Flux 0 or π in the extended Hubbard model on the two-leg ladder

Spin-½ electrons move on an infinite one-dimensional lattice with sites A and B in each cell. Each cell's bonds, with the far end's cell offset in brackets, are of two types:
  α (legs): A–A(1), B–B(1)
  β (rungs): A–B
Each site has three bonds.

  H = Σ_bonds [−t T_ij + V n_i n_j] + Σ_sites U d_i,

with T_ij = Σ_σ (c†_iσ c_jσ + h.c.), n_i = n_i↑ + n_i↓ and d_i = n_i↑ n_i↓. Here t = 1, V = 0.5 and U = 5. In a second model t has the opposite sign on A–A(1), in every cell. Which has the lower ground-state energy per site e, at n = 1/4, 1/2, 1, 5/4 and 3/2 electrons per site?

Bounds are rounded outwards (lower ones down, upper ones up), and a tiny safety margin can shift even round values. Gaps come from the printed numbers.

Only the product of signs around a ring matters. The mean diagonal element of the k-th power of the matrix −t_ij sums closed walks of k steps. For k = 2 to 6 it is 3, 0, 19, 0 and 141 in the first model, and 3, 0, 11, 0 and 45 in the second, so rings of four sites tell them apart.

Lower bounds come from Anderson's argument. In a symmetry-averaged state equivalent terms have equal means, so one cell of H − μ Σ n_i has the same mean as any cluster operator h with the same total coefficient for each type of term. That mean is at least the lowest level of h over all particle numbers. All sites are equivalent. In the second model the symmetries may change signs of c, so within a type a hopping on a reversed bond counts with a minus sign. The coefficients are optimized on the sites A0 A1 B1 A2, and then on A0 B0 A1 B1 A2 B2 A3 B3, there with T_ij and S_i·S_j allowed on further pairs (S_i the spin at i), in 6 s a point. Sites are named by position, so B1 is site B of cell 1. Upper bounds are from matrix-product states of bond dimension up to 56. The gap between the two is given relative to the energy that the upper bound gains over uncorrelated sites, filled at random so as to minimize just the on-site terms.

For the first model at n = 1, with sites numbered from 1 as listed, the coefficients on four sites, at μ = 3.97, round to
  h = −2(T_12 + T_24)/2 − T_23 + 0.24(d_1 + d_4)/2 + 9.64 d_2 + 0.12 d_3 + (n_1 n_2 + n_2 n_4)/2 + 0.5 n_2 n_3 − 1.09(n_1 + n_4)/2 − 6.3 n_2 − 0.55 n_3.
With 0, 1, 2, … electrons the lowest levels are about 0.00, −6.78, −8.299, −8.302, −8.319, −8.276, −8.25, −6.70, 0.12. The proved minimum gives e ≥ [−8.3190 + 3.97 × 2]/2 ≥ −0.190.

The table's other lower bounds, including all those on 8 sites, come from separate certificates that are not shown. Unless stated otherwise, what follows uses the better lower bound in each row.
n | model | lower bound, 4 sites | lower bound, 8 sites | upper bound | uncorrelated sites | gap
1/4 | first | −0.751 | −0.687 | −0.634 | 0.047 | 7.8%
1/4 | second | −0.751 | −0.542 | −0.496 | 0.047 | 8.5%
1/2 | first | −1.184 | −0.898 | −0.822 | 0.188 | 7.5%
1/2 | second | −1.184 | −0.831 | −0.745 | 0.188 | 9.2%
1 | first | −0.190 | 0.040 | 0.104 | 0.750 | 9.9%
1 | second | −0.190 | −0.102 | −0.052 | 0.750 | 6.2%
5/4 | first | 1.114 | 1.351 | 1.475 | 2.422 | 13%
5/4 | second | 1.114 | 1.321 | 1.423 | 2.422 | 10%
3/2 | first | 2.816 | 3.102 | 3.178 | 4.188 | 7.5%
3/2 | second | 2.816 | 3.169 | 3.255 | 4.188 | 9.2%

The second energy minus the first lies, at
  n = 1/4: between −0.542 + 0.634 = 0.092 and −0.496 + 0.687 = 0.191, so the first model is lower.
  n = 1/2: between −0.831 + 0.822 = −0.009 and −0.745 + 0.898 = 0.153, so these bounds do not decide. The trial energies differ by 0.077.
  n = 1: between −0.102 − 0.104 = −0.206 and −0.052 − 0.040 = −0.092, so the second model is lower.
  n = 5/4: between 1.321 − 1.475 = −0.154 and 1.423 − 1.351 = 0.072, so these bounds do not decide. The trial energies differ by −0.052.
  n = 3/2: between 3.169 − 3.178 = −0.009 and 3.255 − 3.102 = 0.153, so these bounds do not decide. The trial energies differ by 0.077.
The 4-site bound has no ring in it, so it cannot tell the models apart. By continuity the two energies cross between n = 1/4 and 1.